Using the spin of an open shell in a 2-RDM bound: 6 electrons in 5 orbitals of triplet isodiazene with its N1–H4 bond stretched to 1.95 Å

Triplet isodiazene (H₂N₂, SMILES [NH2+]=[N-], with its heavy atoms numbered from the left), with its N1–H4 bond stretched from 1.02 to 1.95 Å. Bond lengths in Å: N1–N2 1.30. We keep 6 electrons in 5 delocalized ROHF/cc-pVDZ orbitals of the triplet, named by their main parts, and freeze the other 10. Filled in the mean field: 1 = sp(N1), 2 = π(N1–N2). Half filled: 3 = p(N2) − s(H4), 4 = p(N2) + s(H4). Empty: 5 = π*(N1–N2).

H = Σ h_pq E_pq + ½ Σ (pq|rs)(E_pq E_rs − δ_qr E_ps), where E_pq = a_p†a_q + b_p†b_q, and a and b annihilate up and down electrons. Our bounds are for this finite model, defined by these rounded integrals, with h_pq = h_qp, (pq|rs) = (qp|rs) = (rs|pq) and all others zero. Repulsion integrals under 12 were replaced by their mean field. All energies are in millihartree.
h11 = −2972, h22 = −2629, h33 = −2113, h44 = −1894, h55 = −2395, h13 = −27, h14 = 148, h15 = 19, h23 = 17, h24 = −30, h25 = −193, h34 = −278, h35 = −66, h45 = 50
(11|11) = 713, (11|22) = 472, (11|33) = 339, (11|44) = 348, (11|55) = 488, (22|22) = 517, (22|33) = 390, (22|44) = 316, (22|55) = 529, (33|33) = 458, (33|44) = 384, (33|55) = 420, (44|44) = 422, (44|55) = 331, (55|55) = 570
(12|12) = 39, (13|13) = 34, (14|14) = 47, (15|15) = 45, (23|23) = 13, (24|24) = 12, (25|25) = 171, (34|34) = 179, (35|35) = 18, (45|45) = 17
(11|13) = −46, (11|14) = −118, (11|15) = −19, (11|25) = 141, (11|34) = 37, (22|13) = 26, (22|14) = −35, (22|23) = −14, (22|24) = 20, (22|25) = 16, (22|34) = 108, (22|35) = 15, (22|45) = −24, (33|13) = 39, (33|14) = 26, (33|24) = 13, (33|25) = −74, (33|34) = 74, (33|35) = 13, (44|13) = −14, (44|14) = 13, (44|34) = −60, (44|45) = 16, (55|13) = 31, (55|14) = −35, (55|23) = −16, (55|24) = 24, (55|34) = 126, (55|35) = 20, (55|45) = −26
(12|15) = 37, (12|45) = −14, (13|14) = 20, (13|24) = 12, (13|25) = −48, (13|34) = 59, (14|25) = −57, (23|34) = −15, (23|35) = −13, (24|25) = −20, (24|34) = 28, (25|34) = −62, (25|35) = −14, (25|45) = 16, (34|35) = 23, (34|45) = −36

How cheaply can we narrow the window on the energy E of the lowest triplet, and how much comes from its spin alone? The variational 2-RDM (two-electron reduced density matrix) lower bound, or bootstrap, is a semidefinite program. Its unknowns are the one- and two-body moments (expectation values), and it minimizes ⟨H⟩ under conditions that the true state meets. The moments that it finds, the minimizer, need not be those of any state. They can be taken real, and averaged over spin rotations. For an open shell, averaging over rotations makes the program smaller but the bound weaker. We start with the sum rules ⟨N⟩ = 6, ⟨E_pq N⟩ = 6⟨E_pq⟩ and ⟨S²⟩ = 2, and with ⟨O†O⟩ ≥ 0 for every O that removes two electrons (the P condition), adds two (Q) or moves one (G). Our plan from the start is to take the state with Sz = S in place of the average over rotations. In the first step we compare that with some cheap conditions, and then we set a target for the gap. At each later step we try further conditions, going on to larger ones, up to a limit, if none gains much. We shortlist them by their results, and from that list keep the cheapest that meets the target, or else the cheapest that gains at least nine tenths as much as the best.

For orbital 1, say, α1 = a1†a1, β1 = b1†b1, α1′ = 1 − α1, n1 = E11, m1 = 2 − n1, q1 = n1 − 1, S1 is its spin, and z1 and s1 project on zero and single occupation. A configuration lists the number of electrons in each orbital. The upper bound comes from a trial state, here the lowest triplet eigenvector, at −9338.318. Its main configurations, with their weights rounded down, are 22110 92.9%, 20112 5.0%, 11121 0.46%, 21111 0.45%, 11211 0.39%, 20121 0.11%. Numbers are computed in floating point unless they are called proved. Proved bounds are rounded outwards. Unproved energies and gains can be off by 1 in their last digit, as we round them so that they add up. Working uses the printed numbers, an expectation value given without working uses the unrounded moments, and a 0 may be a small number rounded.

Step 1. P, Q and G give −9348.128, which leaves a gap of 9.810. We show a few of the moments, rounded, in units of 10⁻⁴. We mostly pick ones that differ a lot from the trial state's, or that a test below depends on.
moment | meaning | trial state | minimizer
q4 | excess electrons in orbital 4 | 59 | −306
z2 | π(N1–N2) empty | 526 | 606
S2·S3 | spin correlation of π(N1–N2) and orbital 3 | −22 | 84
S2·S4 | spin correlation of π(N1–N2) and orbital 4 | 4 | 237
S3·S5 | spin correlation of orbital 3 and π*(N1–N2) | −15 | 113
E41 | an electron from sp(N1) to orbital 4 | 236 | 470
E41E52 | electrons from sp(N1) to orbital 4 and from π(N1–N2) to π*(N1–N2) | 916 | 1372
Against the trial state, the minimizer changes the terms of H that move no electrons by +24.65. Among the others, it saves most on moving an electron from sp(N1) to orbital 4 (−6.50), then two electrons from sp(N1) and π(N1–N2) to orbital 4 and π*(N1–N2) (−5.20), then an electron from π(N1–N2) to π*(N1–N2) (−4.87).

In this step we search separately for inequalities that involve the total spin, and reserve up to two numbered tests for them, even if other kinds of test promise more. To find the other numbered tests, we scan thousands of simple inequalities at the minimizer, and pick a few that it breaks, favouring short ones with a large estimated gain.

(1) Let T = S2 + S5, the spin of π(N1–N2) and π*(N1–N2), and R = S − T. They must couple to spin 1, so T·S = ½(S² + T² − R²) is 0 if T² = 0, and otherwise has these ranges: T² = ¾, −½ to 1; T² = 2, −1 to 2. So 4 T² − 3 T·S ≥ 0.
⟨T²⟩ = ⟨¾ s2 + ¾ s5 + 2 S2·S5⟩ = ¾(225) + ¾(440) + 2(−60) ≈ 379
⟨T·R⟩ = ⟨S1·S2 + S2·S3 + S2·S4 + S1·S5 + S3·S5 + S4·S5⟩ = −14 + 84 + 237 + (−14) + 113 + 42 = 448
With T·S = T² + T·R, ⟨4 T² − 3 T·S⟩ = ⟨T² − 3 T·R⟩ = 379 − 3(448) = −965, which is impossible. The trial state gives 212. Mixing in 965/1177 ≈ 82% of the trial state would repair it, so alone it can close at most that much of the gap.

(2) While π(N1–N2) holds one electron, the other orbitals have spin ½ or 3/2, to make 1 in all. Then S2·S = ½(S² + S2² − (S − S2)²) is 1 or −½. So S2·S ≤ s2.
⟨S2·S⟩ = ⟨¾ s2 + S1·S2 + S2·S3 + S2·S4 + S2·S5⟩ = ¾(225) + (−14) + 84 + 237 + (−60) ≈ 416
⟨s2 − S2·S⟩ = 225 − 416 = −191, which is impossible. The trial state gives 114. So alone it can close at most 191/305 ≈ 63% of the gap.

(3) The spin of orbital 4 can couple to π(N1–N2) only while that holds one electron, and S2·S4 is −¾ in a singlet and ¼ in a triplet. So S2·S4 ≤ ¼ s2.
⟨¼ s2 − S2·S4⟩ = ¼(225) − 237 ≈ −181, which is impossible. The trial state gives 35.

Erdahl's T1 condition is ⟨O†O + OO†⟩ ≥ 0 for any sum O of products of three annihilators. The three-body terms cancel. T2 is like T1, but for products of a creator followed by two annihilators. Braces limit O to some orbitals. Three sets in braces give the orbitals for each of O's three factors. Doublet or quartet limits O to that spin. We can ask that a few orbitals have a positive reduced density matrix, with only the electron numbers and spins that the other orbitals can complete. Its higher moments are new unknowns, shared with any other condition on those orbitals.
A condition's cost is its number of Lagrange multipliers: one for an equation or inequality, and r(r + 1)/2 for each spin block with r rows, which makes 1000 for P, Q and G. Its least eigenvalue is that of its matrix at the current minimizer, in the moments' units, with a row for each distinct product of operators. Its gain is the rise in the bound when we add it and solve again. A density matrix has a row for each allowed state. Higher moments are chosen to make the least eigenvalue as large as possible, even where kept conditions share them.
Instead of averaging over rotations, we can take the member |ψ⟩ of the multiplet with Sz = S. Its up and down moments are then separate unknowns, the sum rules say that N↑ − 4, N↓ − 2 and S₊ = Σ a_p†b_p annihilate it, and each block has one change in Sz instead of one spin.
To search for good orbitals for a type of condition, we estimate the gains of many choices, solve with up to three of the most promising, and list the best. Other candidates may just take the orbitals of a numbered test. In all we solve with 15 conditions, and list 10.
condition | cost | least eigenvalue | gain
(2) alone | 1 | – | 0.262
(1) alone | 1 | – | 0.476
(2) for every choice of orbitals | 5 | – | 0.273
(1) for every choice of orbitals | 10 | – | 0.482
(3) for every choice of orbitals | 20 | – | 0.360
quartet T1 | 55 | 84 | 0.000
density matrix of {2,3,5} | 76 | −42 | 2.620
T1 on {2,5}{2,3,5}{3,4,5} | 146 | −274 | 4.546
quartet T2 on {2,3,4,5} | 300 | −71 | 0.359
P, Q and G for Sz = S | 2795 | – | 9.097
Taking Sz = S gains most in this table, but we put a low cap on the others' cost. Adding all of T1 instead would gain 7.752 at a cost of 875. As planned, we take Sz = S from now on, and the gap falls to 0.713. We set a target of 0.07.

Step 2. The unit is now 10⁻⁵.
moment | meaning | trial state | minimizer
m1 | holes in sp(N1) | 1273 | 1476
m2n5 | holes in π(N1–N2) times electrons in π*(N1–N2) | 22439 | 22830
α1 − β1 | spin density of sp(N1) | 1076 | 1263
α4 − β4 | spin density of orbital 4 | 99154 | 98997
E41E52 | electrons from sp(N1) to orbital 4 and from π(N1–N2) to π*(N1–N2) | 9158 | 10121

The negative eigenvalues of the whole T1 matrix, over spin orbitals, add up to −589 in those units, with most weight on products of the orbitals 125 (27%), 235 (16%), 245 (15%) and 225 (5%). Those of T2 add up to −3763, led by 2†25 (10%), 5†25 (10%), 2†12 (6%) and 2†15 (5%).

(4) X = α1′ + β2′ − β5 takes integer values, so X(X − 1) ≥ 0.
⟨½X(X − 1)⟩ = ⟨β5 + α1′β2′ − α1′β5 − β2′β5⟩ = 5930 + 11 − 91 − 5867 = −17, which is impossible. The trial state gives 12.2. So alone it can close at most 17/29.2 ≈ 58% of the gap.

Spin-resolved P, Q and G count only the part of O|ψ⟩ whose spin equals its Sz = M ≥ 0. With O′ = [S₊, O] and O″ = [S₊, O′], its squared norm is ⟨O†O⟩ − ⟨O′†O′⟩/(2M + 2) + ⟨O″†O″⟩/(2(2M + 2)(2M + 3)).
We solve with 11 conditions, and list 8.
condition | cost | least eigenvalue | gain
(4) alone | 1 | – | 0.008
T1 on {1,2,5} | 92 | −23 | 0.019
density matrix of {1,2,5} | 109 | – | 0.132
T2 on {1,2} | 116 | 531 | 0.000
T1 on {1,5}{1,5}{2,3,4,5} | 318 | −124 | 0.257
spin-resolved P | 435 | 0 | 0.000
spin-resolved Q | 435 | 0 | 0.000
spin-resolved G | 1925 | −11 | 0.026
We keep T1 on {1,5}{1,5}{2,3,4,5}, and the gap falls to 0.456.

Step 3. The unit is now 10⁻⁴.
moment | meaning | trial state | minimizer
m1 | holes in sp(N1) | 127 | 146
α1 − β1 | spin density of sp(N1) | 108 | 123
α4 − β4 | spin density of orbital 4 | 9915 | 9899
E52² | a pair from π(N1–N2) to π*(N1–N2) | −4336 | −4358
E41E52 | electrons from sp(N1) to orbital 4 and from π(N1–N2) to π*(N1–N2) | 916 | 970

The negative eigenvalues of T1 add up to −56, led by 125 (17%), 235 (15%), 245 (11%) and 155 (9%). Those of T2 add up to −308, led by 2†25 (8%), 2†15 (8%), 5†25 (6%) and 2†12 (5%).

(5) This tests the amplitude for moving a pair from π(N1–N2) to π*(N1–N2) with the T2 operators u = a2†b1b5, v = a2†b1b2, w = a5†b1b2 and x = a5†b3b4, writing (u,v) for ⟨u†v + vu†⟩.
(u,u) = ⟨β1α2′β5 + β1′α2β5′⟩ = ⟨β1′ − β1′α2′ − β1′β5 + α2′β5⟩ = 134 − 60 − 55 + 516 = 535
(v,v) = ⟨β1α2′β2 + β1′α2β2′⟩ = ⟨α2′ − β1′α2′ + β1′β2′ − α2′β2′⟩ = 588 − 60 + 53 − 528 = 53
(w,w) = ⟨β1β2α5′ + β1′β2′α5⟩ = ⟨1 − β1′ − β2′ − α5 + β1′β2′ + β1′α5 + β2′α5⟩ = 10000 − 134 − 628 − 658 + 53 + 72 + 576 = 9281
(x,x) = ⟨β3β4α5′ + β3′β4′α5⟩ = ⟨α5 + β3β4 − β3α5 − β4α5⟩ = 658 + 7 − 57 − 48 = 560
(u,v) = ⟨−b5†b2β1′ + b5†b2α2′⟩ = −41 + 86 = 45
(u,w) = ⟨−a5†b5†b2a2⟩ = 2179
(u,x) = 0
(v,w) = ⟨−a5†a2 + a5†a2β1′ + a5†a2β2′⟩ = −(−351) + 45 + (−52) = 344
(v,x) = 0
(w,x) = ⟨b3†b4†b2b1⟩ = −187
For O = 11u + 9v − 3w − x, (O,O) = 121(535) + 81(53) + 9(9281) + 560 + 198(45) − 66(2179) − 22(0) − 54(344) − 18(0) + 6(−187) = −1485, which is impossible. The trial state gives 311. So alone it can close at most 1485/1796 ≈ 83% of the gap.

We solve with 12 conditions, and list 9.
condition | cost | least eigenvalue | gain
(5) alone | 1 | – | 0.037
(5) with any coefficients | 10 | −7.3 | 0.041
T1 on {3,4,5} | 92 | −0.24 | 0.001
density matrix of {1,2,5} | 109 | – | 0.060
T2 on {1,2} | 116 | 52 | 0.000
T1 on {2,5}{2,5}{1,3,4,5} | 318 | −12 | 0.162
spin-resolved P | 435 | 0 | 0.000
spin-resolved Q | 435 | 0 | 0.000
spin-resolved G | 1925 | −1.0 | 0.023
We keep T1 on {2,5}{2,5}{1,3,4,5}, and the gap falls to 0.294.

Step 4.
moment | meaning | trial state | minimizer
m1 | holes in sp(N1) | 127 | 139
s3 | orbital 3 singly occupied | 9931 | 9917
α3 − β3 | spin density of orbital 3 | 9880 | 9866
α5 − β5 | spin density of π*(N1–N2) | 56 | 67
E31E52 | electrons from sp(N1) to orbital 3 and from π(N1–N2) to π*(N1–N2) | 854 | 888
Against the trial state, the minimizer changes the terms of H that move no electrons by +1.099. Among the others, it saves most on moving two electrons from sp(N1) and π(N1–N2) to orbital 3 and π*(N1–N2) (−0.324), then two electrons from sp(N1) and π(N1–N2) to orbital 4 and π*(N1–N2) (−0.218), then a pair from π(N1–N2) to π*(N1–N2) (−0.191).

The negative eigenvalues of T1 add up to −37, led by 125 (17%), 235 (12%), 155 (10%) and 245 (10%). Those of T2 add up to −188, led by 2†25 (8%), 2†15 (7%), 5†25 (6%) and 2†12 (6%).

T2′ extends T2 by letting each of its two squares add its own single annihilators, on any of the same orbitals, to O.
We solve with 16 conditions, and list 10.
condition | cost | least eigenvalue | gain
T1 on {3,4,5} | 92 | −0.11 | 0.000
T2 on {1,2} | 116 | 49 | 0.000
T2′ on {1,2} | 216 | 0.52 | 0.000
T2 on {2,5}†{1}{2,4,5} | 384 | −3.3 | 0.014
spin-resolved Q | 435 | 0 | 0.000
spin-resolved P | 435 | 0 | 0.000
T1 on {2,3,4,5} | 620 | −5.4 | 0.086
T2′ on {2,5}†{1,5}{2,5} | 744 | −2.1 | 0.005
T1 on {2,5}{2,3,5}{1,2,4,5} | 926 | −10 | 0.281
spin-resolved G | 1925 | −0.51 | 0.014
We keep T1 on {2,5}{2,3,5}{1,2,4,5}, and the gap falls to 0.013.

That meets the target. All three spin-resolved conditions, in place of our additions, would leave 0.687. Leaving out each addition in turn would lose 0.008, 0.000 and 0.281. So T1 on {2,5}{2,5}{1,3,4,5}, the costliest that the target can spare, could now be dropped, which would save 318 and leave a gap of 0.013. For comparison, P, Q and G for Sz = S would leave 0.000 with all of T1 at a cost of 2660, or 0.000 with all of T2′ at a cost of 36960.

For the conditions that we kept, the Lagrange multipliers write H as a constant plus terms with nonnegative expectation values (a sum-of-squares certificate, too long to print). Rounding them and the trial state, checking in exact arithmetic and rounding the result outwards proves −9338.331 ≤ E ≤ −9338.317.
Evaluating the certificate in the trial state shows where the remaining gap is, rounded so as to add up: 0.001 in P, 0.003 in Q, 0.005 in G, 0.001 in T1 on {1,5}{1,5}{2,3,4,5} and 0.003 in T1 on {2,5}{2,3,5}{1,2,4,5}. The other condition has under 0.001.